16 + 2 + 1 unequal charges on the sphere S² with the logarithmic repulsion −ln r

19 classical particles lie on the unit sphere in ℝ³: 16 of kind A with charge q = 1, 2 of kind B with charge q = 2 and 1 of kind C with charge q = 3. A pair at chord distance r has the energy qq′ times −ln r. Enclose the lowest total energy E₀.

Bounds are rounded outwards (lower ones down, upper ones up). Unless stated otherwise, gaps come from the printed bounds.

With t = x·y = 1 − r²/2, two unit charges have f(t) = −½ ln(2 − 2t). The zonal polynomials of S² are P₁ = t, P₂ = (3t² − 1)/2, P₃ = (5t³ − 3t)/2, P₄ = (35t⁴ − 30t² + 3)/8, … By the addition theorem, Σ_ij z_i z_j P_k(t_ij) ≥ 0 for any weights z.

First take z = q. Then any h = Σ c_k P_k ≤ f with c₁, c₂, … ≥ 0 gives E₀ ≥ [529c₀ − 33h(1)]/2, as Σq = 23 and Σq² = 33. That is the Delsarte–Yudin problem for M = 529/33 ≈ 16.03 equal particles. If their low multipoles vanished, a particle's partners would have Σ t^j = M⟨t^j⟩ − 1, with the uniform average ⟨t^j⟩, that is −1, 4.3434, −1, 2.2061, −1, 1.29, … The best h of degree m touches f at the nodes t of their Gauss or Radau rule, with weights w, and proves 16.5 Σ w f. The table uses the unrounded t and w.
m | t (w) | f(t) | lower bound
1 | −0.067 (15.03) | −0.3788 | −94.0
2 | −1 (3.7), 0.238 (11.33) | −0.6931, −0.2105 | −81.67
3 | −0.617 (7.28), 0.451 (7.75) | −0.5868, −0.04714 | −76.53
4 | −1 (1.56), −0.374 (7.31), 0.535 (6.16) | −0.6931, −0.5054, 0.03600 | −75.15
5 | −0.823 (3.54), −0.180 (6.22), 0.576 (5.27) | −0.6467, −0.4294, 0.08238 | −74.715
6 | −1 (0.03), −0.819 (3.53), −0.179 (6.21), 0.576 (5.26) | −0.6931, −0.6458, −0.4288, 0.08258 | −74.714

A single h touches f at the same t for all pairs, whatever their charges. Instead give pairs of the kinds a and b their own h_ab = c_ab + Σ G_k[a, b] P_k ≤ f. If the matrices G_k are positive semidefinite, each multipole term T_k = ½ Σ_ij q_i q_j G_k[a_i, a_j] P_k(t_ij) is nonnegative, and E is a constant plus Σ_pairs qq′(f − h_ab) + Σ T_k. A certificate of degree 3, checked in interval arithmetic, is
h_AA = −0.24593 + 0.6295 P₁ + 0.2355 P₂ + 0.0905 P₃
h_AB = −0.2494 + 0.6091 P₁ + 0.2134 P₂ + 0.0685 P₃
h_AC = −0.2551 + 0.5885 P₁ + 0.1912 P₂ + 0.0521 P₃
h_BB = −0.25474 + 0.5896 P₁ + 0.1935 P₂ + 0.0519 P₃
h_BC = −0.26158 + 0.5696 P₁ + 0.1734 P₂ + 0.0395 P₃
The lone C has no pair of its own, and G_k[C, C] = 0.5503, 0.1554, 0.0301. The G_k pass an exact positivity test, with determinants 1.0×10⁻⁹, 1.5×10⁻¹⁰, 1.2×10⁻¹⁰. The constant is qq′c_ab for each pair, less ½q² Σ_k G_k[a, a] for each particle:
E₀ ≥ 120 × (−0.24593) + 64 × (−0.2494) + 48 × (−0.2551) + 4 × (−0.25474) + 12 × (−0.26158) − 8 × 0.9555 − 4 × 0.835 − 4.5 × 0.7358 = −76.17102.

Semidefinite programs give the best certificates. The middle columns are the dual optimum's nearest shell with at least 0.05 partners, as t (partners), and are uncertified.
degree | A around A | A around B | A around C | B around B | B around C | lower bound | seconds
1 | −0.025 (15) | −0.074 (16) | −0.127 (16) | −0.125 (1) | −0.181 (2) | −93.9 | 0.1
2 | 0.296 (11.66) | 0.226 (11.09) | 0.146 (11.31) | 0.151 (1) | 0.064 (2) | −81.45 | 0.1
3 | 0.523 (7.83) | 0.429 (7.62) | 0.315 (8.71) | 0.328 (1) | 0.208 (1.13) | −76.17 | 0.2
5 | 0.678 (4.86) | 0.531 (5.47) | 0.387 (7.36) | 0.383 (0.96) | 0.232 (0.98) | −74.031 | 0.3
7 | 0.698 (4.22) | 0.566 (5.17) | 0.45 (5.87) | 0.402 (0.55) | 0.286 (0.89) | −73.7985 | 0.5
12 | 0.7 (4.06) | 0.564 (5.43) | 0.45 (6.77) | 0.416 (0.76) | 0.285 (0.16) | −73.7943 | 0.9
20 | 0.7 (4.03) | 0.564 (5.52) | 0.451 (6.9) | 0.417 (0.76) | 0.285 (0.06) | −73.7940 | 1.4

The best of 800 numerical descents (point group Cs) has its nearest pairs in these ranges (up to four in a row).
pairs | t (partners) | energy of all such pairs
A around A | 0.75 to 0.61 (4.13), 0.3 to 0.27 (0.63), 0.18 to −0.05 (4.13), −0.12 to −0.16 (0.38) | −31.14238
A around B | 0.6 to 0.51 (5), 0.06 (1), −0.06 to −0.13 (4), −0.43 (1) | −20.92552
A around C | 0.48 to 0.42 (7), −0.16 (2), −0.25 to −0.29 (3), −0.79 to −0.84 (3) | −15.54136
B around B | 0.46 (1) | −0.14818
B around C | −0.36 (2) | −5.99562
So −73.7940 ≤ E₀ ≤ −73.7530. Relative to the correlation energy (the 25.85 saved over random positions), the gap is 3.7% with a single h of degree 6, and with matrices 78% at degree 1, 30% at 2, 9.4% at 3, 1.1% at 5, 0.18% at 7, 0.16% at 12 and 0.16% at 20.

From unrounded values, the last gap comes from f − h on AA pairs (32%), f − h on AB pairs (16%), T₅ (12%), T₈ (9%) and other terms, each no larger (31% in all). In the degree-20 certificate, the top eigenvectors of G₁, G₂, …, times the charges, weight a C 2.73, 2.21, 1.48, 0.62, −0.29 times as much as an A, against the charge ratio 3.